Exactly solvable pieces for the SU(3) Heisenberg model on the checkerboard lattice, J = (1, 2/3)

SU(3) spins, each with three colours, sit on the infinite checkerboard lattice (a square lattice with both diagonals in every other square). Its 2D cell has two sites (A1, A2), and A2(1,0) is A2 shifted by (1,0) cells. Each cell's six bonds form two symmetry classes:
class 1, J₁ = 1: A1–A2, A1–A2(1,0), A1–A2(0,1), A1–A2(1,1) (making a connected net)
class 2, J₂ = 2/3: A1–A1(0,1), A2–A2(1,0) (making chains)
H = Σ J Pᵢⱼ counts each bond once, and Pᵢⱼ swaps two sites' colours. Bound the ground-state energy per site, e.

Decimal bounds are rounded outwards (lower ones down, upper ones up). Gaps and percentages come from the printed numbers.

Let pₖ be the mean of ⟨P⟩ over class k. The classes have 2 and 1 bonds per site, so e = 2p₁ + (2/3)p₂. An operator inequality on a small piece, averaged over its symmetry copies, constrains p₁ and p₂ in any state. Minimizing e under such constraints gives a lower bound. A piece's sites are numbered as listed. The sum C of all swaps within a set equals Σ (column − row) over the boxes of its Young diagram, which has at most three rows, and subsets' diagrams combine by the Littlewood–Richardson rule. Diagrams are given by row lengths, in the order of the C terms.

Single bonds allow −1 ≤ p₁, p₂ ≤ 1, so e ≥ −8/3, with the optimum p = (−1, −1).

Stars.
(a) On the four-arm star {A1, A2, A2(1,0), A2(0,1), A2(1,1)}, P₁₂+P₁₃+P₁₄+P₁₅ = C(1…5) − C(2…5) has minimum −2, at [2,2,1] [2,2] (C = −2, 0) and [3,1,1] [3,1] (C = 0, 2), and next −1, at [4,1] [4] (C = 5, 6). Its four bonds of class 1 give 4p₁ ≥ −2, which the last optimum's −4 violates.
(b) On the six-arm star {A1, A2, A1(0,1), A1(0,−1), A2(1,0), A2(0,1), A2(1,1)}, P₁₂+P₁₃+P₁₄+P₁₅+P₁₆+P₁₇ = C(1…7) − C(2…7) has minimum −2, at [3,3,1] [3,3] (C = 1, 3), [4,2,1] [4,2] (C = 3, 5) and [5,1,1] [5,1] (C = 7, 9), and next −1. Its bonds 1–2, 1–5, 1–6, 1–7 (class 1) and 1–3, 1–4 (class 2) give 4p₁ + 2p₂ ≥ −2, which the last optimum's −6 violates.
By (a) and (b), e = (1/6)(4p₁) + (1/3)(4p₁ + 2p₂) ≥ −1/3 − 2/3 = −1, now at p = (−1/2, 0).

Simplices.
(c) On the tetrahedron {A1, A2, A1(0,−1), A2(1,0)}, P₁₂+P₁₃+P₁₄+P₂₃+P₂₄+P₃₄ = C(1…4) has minimum −2, at [2,1,1], and next 0, at [2,2]. Its bonds 1–2, 1–4, 2–3, 3–4 (class 1) and 1–3, 2–4 (class 2) give 4p₁ + 2p₂ ≥ −2, which the last optimum's −2 just meets.
They gain nothing, as p = (−1/2, 0) still satisfies the one inequality kept for these pieces.

Complete multipartite pieces.
(d) On the square {A1, A2, A1(0,−1), A2(1,0)} (opposite corners first), P₁₃+P₁₄+P₂₃+P₂₄ = C(1…4) − C(3,4) − C(1,2) has minimum −2, at [2,1,1] [2] [1,1] (C = −2, 1, −1) and [2,2] [2] [2] (C = 0, 1, 1), up to swapping like groups of sites, and next 0, for example at [2,1,1] [1,1] [1,1] (C = −2, −1, −1). Its bonds 1–4, 2–3 (class 1) and 1–3, 2–4 (class 2) give 2p₁ + 2p₂ ≥ −2, which the last optimum's −1 satisfies.
They gain nothing, as p = (−1/2, 0) still satisfies both inequalities kept for these pieces. The other is 4p₁ ≥ −2, from equal weights on the square {A1, A1(1,0), A2(1,0), A2(1,1)} (opposite corners first).

Pieces with weighted inner bonds.
(e) On the 7-site piece {A1, A2, A1(0,−1), A2(1,0), A1(0,1), A2(0,1), A2(1,1)}, 3(P₁₂+P₁₃+P₁₄+P₁₅+P₁₆+P₁₇) + P₂₃+P₂₄+P₃₄+P₅₆+P₅₇+P₆₇ = 3C(1…7) − 3C(2…7) + C(5…7) + C(2…4) has minimum −6, at [3,2,2] [3,2,1] [2,1] [1³] (C = −1, 0, 0, −3), [3,3,1] [3,3] [2,1] [2,1] (C = 1, 3, 0, 0) and [4,2,1] [4,2] [2,1] [2,1] (C = 3, 5, 0, 0), up to swapping like groups of sites, and next −3. Its eight class-1 and four class-2 bonds, counted with their weights, give 16p₁ + 8p₂ ≥ −6, which the last optimum's −8 violates.
By (a) and (e), e = (1/6)(4p₁) + (1/12)(16p₁ + 8p₂) ≥ −1/3 − 1/2 = −5/6, now at p = (−1/2, 1/4).

Trial states give upper bounds.
A group of n sites, antisymmetrized in n colours, has P = −1 inside. Between groups of n and m sites with s colours in common, ⟨P⟩ = s/(nm).
Colour {A1, A2(1,0)} with 1,2, {A2, A1(−1,0)} with 2,3 and {A2(0,1), A1(−1,1)} with 1,3, and repeat by (1,1) and (1,−2). Then p₁ = (3 × (−1) + 9 × 1/4)/12 = −1/16 and p₂ = 1/4, so e ≤ 1/24 < 0.0417.
Colour {A1, A1(0,1), A2(0,1)} with 1,2,3 and {A2, A1(0,−1), A2(1,0)} with 1,2,3, and repeat by (1,1) and (1,−2). Then p₁ = (4 × (−1) + 8 × 1/3)/12 = −1/9 and p₂ = (2 × (−1) + 4 × 1/3)/6 = −1/9, so e ≤ −8/27 < −0.2962.
Random colours have e = 8/9, and the second state gains 32/27 on that.

Each row keeps the pieces above it, except in the last column. Gaps run from the exact fractions above to the −8/27 of the second state, relative to that gain.
pieces added | inequalities kept for these pieces (the strongest for each left side) | e ≥ | gap | e ≥ from these and single bonds
single bonds | 4 | −2.6667 | 200% | −2.6667
stars | 6 | −1.0000 | 59% | −1.0000
simplices | 1 | −1.0000 | 59% | −1.3334
complete multipartite pieces | 2 | −1.0000 | 59% | −1.3334
pieces with weighted inner bonds | 28 | −0.8334 | 45% | −0.9167
The last column also rests on:
  8p₁ + 2p₂ ≥ −4, from weights 1 (1–2, 1–3, 1–4, 1–5, 1–6, 1–7, 2–3, 2–4, 5–6, 5–7) on the 7-site piece {A1, A1(0,1), A2(0,1), A2(1,1), A1(0,−1), A2, A2(1,0)}
  for simplices, e = (2/3)p₁ + (1/3)(4p₁ + 2p₂) ≥ −2/3 − 2/3 = −4/3
  for complete multipartite pieces, e = (1/3)(2p₁ + 2p₂) + (1/3)(4p₁) ≥ −2/3 − 2/3 = −4/3
  for pieces with weighted inner bonds, e = (1/6)(8p₁ + 2p₂) + (1/24)(16p₁ + 8p₂) ≥ −2/3 − 1/4 = −11/12
Of the inequalities kept in all rows together, 30 aren't printed above, as no bound in the table needs them.

So −0.8334 ≤ e ≤ −0.2962. The second state leaves slack 14/9 in (a) and 10/3 in (e). Multiplied by 1/6 and 1/12, that is 48% and 52% of the gap of 29/54. With e ≤ −8/27, single bonds and the lettered inequalities force −0.500 ≤ p₁ ≤ 0.186.

Varying J₂ alone also uses:
  10p₁ + 8p₂ ≥ −6, from weights 3 (1–2, 1–3, 1–4, 1–5) and 2 (3–4, 3–5, 4–5) on the 5-site piece {A1, A1(0,1), A2, A1(0,−1), A2(1,0)}
The bound is then a broken line:
J₂ | optimal p | e ≥
0 to 1 | (−1/2, 1/4) | −1 + (1/4)J₂
1 to 8/5 | (0, −3/4) | −(3/4)J₂
8/5 to 2 | (1/5, −1) | 2/5 − J₂